A lower bound from overlapping impurity models for a C₁₁H₇ radical with three pentagons in the Hubbard model

The molecule is C₁₁H₇, with the SMILES [CH]1C=CC2=C1C=C1C=CC=C12. Its 11 carbons, numbered in that order, have one π orbital each, and the 13 bonds are 1–2–…–11, 1–5, 4–11 and 7–11. The Hamiltonian is H = −t Σ hᵢⱼ + U Σ nᵢ↑nᵢ↓, where hᵢⱼ = Σσ (c†ᵢσ cⱼσ + h.c.) hops along a bond. Here t = 1 and U = 2, so energies are in units of t.

We bound E₀, the lowest energy of this finite lattice model with 11 π electrons, by writing H as small impurity models plus free electrons.

Bounds are rounded outwards (lower ones down, upper ones up). Gaps and their percentages come from the printed numbers.

The Hückel levels are −2.496, −1.861, −1.220, −1, −0.618, −0.254, 0.220, 1.496, 1.618, 2 and 2.115, so 11 free electrons leave an open shell, with one in the orbital at −0.254. The best determinant found gives −9.181 and a Lanczos vector of spin 1/2 over 213,444 determinants gives E₀ ≤ −9.853. The difference, 0.672, serves as the correlation energy.

Let P be the spin-summed density matrix of free electrons at a temperature τ. For τ = 0.5, the best of seven tried for single atoms, the chemical potential is −0.09 and the occupations, each rounded from its full value, are 1.98, 1.94, 1.81, 1.72, 1.48, 1.16, 0.70, 0.08, 0.06, 0.03 and 0.02. In P, atom i is tied to just one other orbital, its bath fᵢ ∝ Σ Pᵢⱼcⱼ over j ≠ i. Since 2n↑n↓ = (n − 1)² + (n − 1), we take from H, for each atom, the two-orbital piece (nᵢ − 1)² − vΣσ(c†ᵢσfᵢσ + h.c.) + a(nᵢ − 1) + b(Σσ f†ᵢσfᵢσ − 1), with fᵢ normalized. What remains has no interaction, and the lowest energies of all the parts add up to a lower bound, although the fᵢ overlap. A piece's lowest energy is taken over all electron numbers. Below, fᵢ is row i of 100P, rounded and without its smallest entries, for the first of the equivalent atoms; v, a and b are tuned; and the slack is the piece's mean in the symmetry-averaged trial state less its bound.

atoms | fᵢ ∝ | v | a | b | energy ≥ | slack
1, 8 | 56c₂ + 50c₅ − 7c₄ − 7c₁₁ − 6c₇ − 5c₃ + 4c₆ + 3c₉ + 3c₁₀ | 0.42 | 0.34 | 0.32 | −0.4777 | 0.095
2, 9 | 56c₁ + 56c₃ − 7c₆ − 6c₄ − 6c₅ − 6c₁₁ + 3c₈ | 0.53 | 0.41 | 0.45 | −0.6725 | 0.086
3, 10 | 56c₂ + 51c₄ − 9c₆ − 8c₁₀ − 7c₅ − 5c₁ − 4c₇ + 3c₈ + 3c₁₁ | 0.43 | 0.3 | 0.3 | −0.4948 | 0.092
4, 11 | 51c₃ + 45c₁₁ + 44c₅ − 7c₁ − 7c₈ − 6c₂ − 6c₉ − 5c₇ − 3c₆ + 3c₁₀ | 0.51 | 0.44 | 0.42 | −0.6373 | 0.114
5, 7 | 51c₆ + 50c₁ + 44c₄ − 7c₃ − 6c₂ − 6c₈ − 5c₇ − 5c₁₁ − 4c₁₀ | 0.59 | 0.35 | 0.49 | −0.7850 | 0.099
6 | 51c₅ + 51c₇ − 9c₃ − 9c₁₀ − 7c₂ − 7c₉ + 4c₁ + 4c₈ − 3c₄ − 3c₁₁ | 0.43 | 0.24 | 0.16 | −0.4959 | 0.086

The 11 pieces add up to at least −6.6305. H's one-body matrix less theirs has eigenvalues e = −2.211, −1.609, −0.876, −0.842, −0.502, −0.474, −0.469, −0.468, −0.386, −0.105 and −0.098, and the remainder is Σ e(n − 1) over those orbitals. With 11 electrons Σ e(n − 1) is at least −4.515, so E₀ ≥ −4.515 − 6.6305 = −11.1455. The 11 pieces' slacks add up to 1.058, which is 82% of the 1.2925 between this and the upper bound.

With P unrounded, τ sets how far the baths reach. A piece can also be a bond with its baths (orthogonalized to it and each other), any one-body terms and tuned shares of U. Each bound is found and verified in about 0.3 s for atoms and 1.6 s for bonds, and gaps are shares of the correlation energy.

τ | neighbours' share of Σ Pᵢⱼ², i ≠ j | E₀ ≥ from 11 atoms | gap | E₀ ≥ from 13 bonds | gap
0.1 | 85% | −11.289 | 214% | −10.615 | 113%
0.2 | 89% | −11.201 | 201% | −10.559 | 105%
0.3 | 93% | −11.163 | 195% | −10.524 | 100%
0.5 | 97% | −11.134 | 191% | −10.541 | 102%
0.7 | 98% | −11.195 | 200% | −10.582 | 108%
1 | 99% | −11.331 | 220% | −10.629 | 115%
2 | 99.9% | −11.570 | 256% | −10.699 | 126%

At τ = 0.3, the 19 connected triples with their baths (up to six orbitals, 62 s) give E₀ ≥ −10.167, a gap of 47%. Without baths, the bounds and gaps are −14.572 (702%) for atoms, −13.471 (538%) for bonds, −11.911 (306%) for triples and −11.128 (190%) for connected sets of four. At best, −10.167 ≤ E₀ ≤ −9.853. At other U, the best of those temperatures give:

U | best determinant | E₀ ≤ | τ | E₀ ≥ from atoms | gap | τ | E₀ ≥ from bonds | gap
0.5 | −13.2717 | −13.3124 | 0.1 | −13.6471 | 822% | 0.1 | −13.4159 | 254%
1 | −11.904 | −12.068 | 0.2 | −12.707 | 390% | 0.2 | −12.375 | 187%
4 | −5.318 | −6.660 | 0.7 | −8.807 | 160% | 1 | −7.753 | 81%
8 | −2.729 | −3.819 | 2 | −5.801 | 182% | 2 | −4.620 | 73%